Three-spin clusters in a Heisenberg magnet on an infinite diamond chain

Site i has spin sᵢ and spin vector Sᵢ (ħ = 1). H is the sum of h over all shifts of the site numbers by multiples of 3. Enclose the ground-state energy per cell, e₀, for
  (a) h = 2S₁·S₂ + 2S₁·S₃ + 3S₂·S₃ + 2S₂·S₄ + 2S₃·S₄, with all spins 1/2
  (b) h = 2S₁·S₂ + 2S₁·S₃ + 2S₂·S₃ + S₂·S₄ + S₃·S₄, with all spins 1/2
  (c) h = 3S₁·S₂ + 3S₁·S₃ + 4S₂·S₃ + 3S₂·S₄ + 3S₃·S₄, with all spins 1/2
  (d) h = S₁·S₂ + S₁·S₃ + 6S₂·S₃ + S₂·S₄ + S₃·S₄, with all spins 1/2

(a) Giving each term its own lowest eigenvalue, e₀ ≥ −33/4. On the doublets of three spins ½, the swaps 2Sᵢ·Sⱼ + ½ act as reflections in mirrors 60° apart. So a cluster with couplings u, v, w has the levels −(u + v + w)/4 ± R/2, with R² = u² + v² + w² − uv − uw − vw, and a quartet at (u + v + w)/4. Translates of a term count as the same term. Split h into these parts:
  (3/2)S₁·S₂ + (3/2)S₁·S₃ + (3/2)S₂·S₃ has R² = 9/4 + 9/4 + 9/4 − 9/4 − 9/4 − 9/4 = 0, minimum −9/8
  (3/2)S₂·S₃ + (3/2)S₂·S₄ + (3/2)S₃·S₄ has R² = 0, minimum −9/8
  (1/2)S₂·S₄ + (1/2)S₄·S₆ has R² = 1/4 + 1/4 − 1/4 = 1/4, minimum −1/2
  (1/2)S₃·S₄ + (1/2)S₄·S₅ has R² = 1/4, minimum −1/2
The shared terms add up: 3/2 + 1/2 = 2 for S₁·S₂, S₁·S₃, S₂·S₄, S₃·S₄; 3/2 + 3/2 = 3 for S₂·S₃. So e₀ ≥ −13/4 = −3.25.

For an upper bound, take the state, repeated every six sites, with
  S₄ + S₇ (spin 1) and S₅ + S₆ (spin 1) coupled to spin 0, with scalar product −2
  the singlet S₂·S₃ = −3/4
In a group of sites at its largest spin p, Sᵢ acts as sᵢ/p times the group's spin, and an inner bond gives sᵢsⱼ. A bond between separate factors of the state gives ⟨Sᵢᶻ⟩⟨Sⱼᶻ⟩. Two cells give e₀ ≤ [3·(−3/4) + 2·(−1/2) + 2·(−1/2) + 3·(1/4) + 2·(−1/2) + 2·(−1/2)]/2 = −11/4 = −2.75.

Hence −3.25 ≤ e₀ ≤ −2.75, a gap of 18% of the trial energy's depth below the spectrum's mean (at 0). A ring of 12 sites gives −2.750 (uncertified).

(b) Term by term, e₀ ≥ −6. Split h into these parts:
  (3/2)S₁·S₂ + (3/2)S₁·S₃ + (3/2)S₂·S₃ has R² = 0, minimum −9/8
  (1/2)S₂·S₃ + (1/2)S₂·S₄ + (1/2)S₃·S₄ has R² = 1/4 + 1/4 + 1/4 − 1/4 − 1/4 − 1/4 = 0, minimum −3/8
  (1/2)S₂·S₄ + (1/2)S₄·S₆ has R² = 1/4, minimum −1/2
  (1/2)S₃·S₄ + (1/2)S₄·S₅ has R² = 1/4, minimum −1/2
Here 3/2 + 1/2 = 2 for S₁·S₂, S₁·S₃, S₂·S₃; 1/2 + 1/2 = 1 for S₂·S₄, S₃·S₄. So e₀ ≥ −5/2 = −2.5.

For an upper bound, take the state, repeated every six sites, with
  S₂ + S₃ (spin 1) and S₁ + S₄ (spin 1) coupled to spin 0, with scalar product −2
  the singlet S₅·S₆ = −3/4
Two cells give e₀ ≤ [2·(−1/2) + 2·(−1/2) + 2·(1/4) − 1/2 − 1/2 + 2·(−3/4)]/2 = −2.

Hence −2.5 ≤ e₀ ≤ −2, a gap of 25% of the trial energy's depth below the spectrum's mean (at 0). A ring of 12 sites gives −2.000.

(c) Term by term, e₀ ≥ −12. Split h into these parts:
  2S₁·S₂ + 2S₁·S₃ + 2S₂·S₃ has R² = 4 + 4 + 4 − 4 − 4 − 4 = 0, minimum −3/2
  2S₂·S₃ + 2S₂·S₄ + 2S₃·S₄ has R² = 0, minimum −3/2
  S₂·S₄ + S₄·S₆ has R² = 1 + 1 − 1 = 1, minimum −1
  S₃·S₄ + S₄·S₅ has R² = 1, minimum −1
Here 2 + 1 = 3 for S₁·S₂, S₁·S₃, S₂·S₄, S₃·S₄; 2 + 2 = 4 for S₂·S₃. So e₀ ≥ −5.

For an upper bound, take the state, repeated every six sites, with
  S₄ + S₇ (spin 1) and S₅ + S₆ (spin 1) coupled to spin 0, with scalar product −2
  the singlet S₂·S₃ = −3/4
Two cells give e₀ ≤ [4·(−3/4) + 3·(−1/2) + 3·(−1/2) + 4·(1/4) + 3·(−1/2) + 3·(−1/2)]/2 = −4.

Hence −5 ≤ e₀ ≤ −4, a gap of 25% of the trial energy's depth below the spectrum's mean (at 0). A ring of 12 sites gives −4.000.

(d) Term by term, e₀ ≥ −15/2. Split h into these parts:
  4S₂·S₃ ≥ −3
  S₁·S₂ + S₁·S₃ + S₂·S₃ has R² = 1 + 1 + 1 − 1 − 1 − 1 = 0, minimum −3/4
  S₂·S₃ + S₂·S₄ + S₃·S₄ has R² = 0, minimum −3/4
Here 4 + 1 + 1 = 6 for S₂·S₃. So e₀ ≥ −9/2 = −4.5.

For an upper bound, take the state, repeated every three sites, with
  the singlet S₂·S₃ = −3/4
  S₁ᶻ = 1/2
This gives ⟨h⟩ = 6·(−3/4) = −9/2 = −4.5. The bounds meet, so e₀ = −9/2 = −4.5.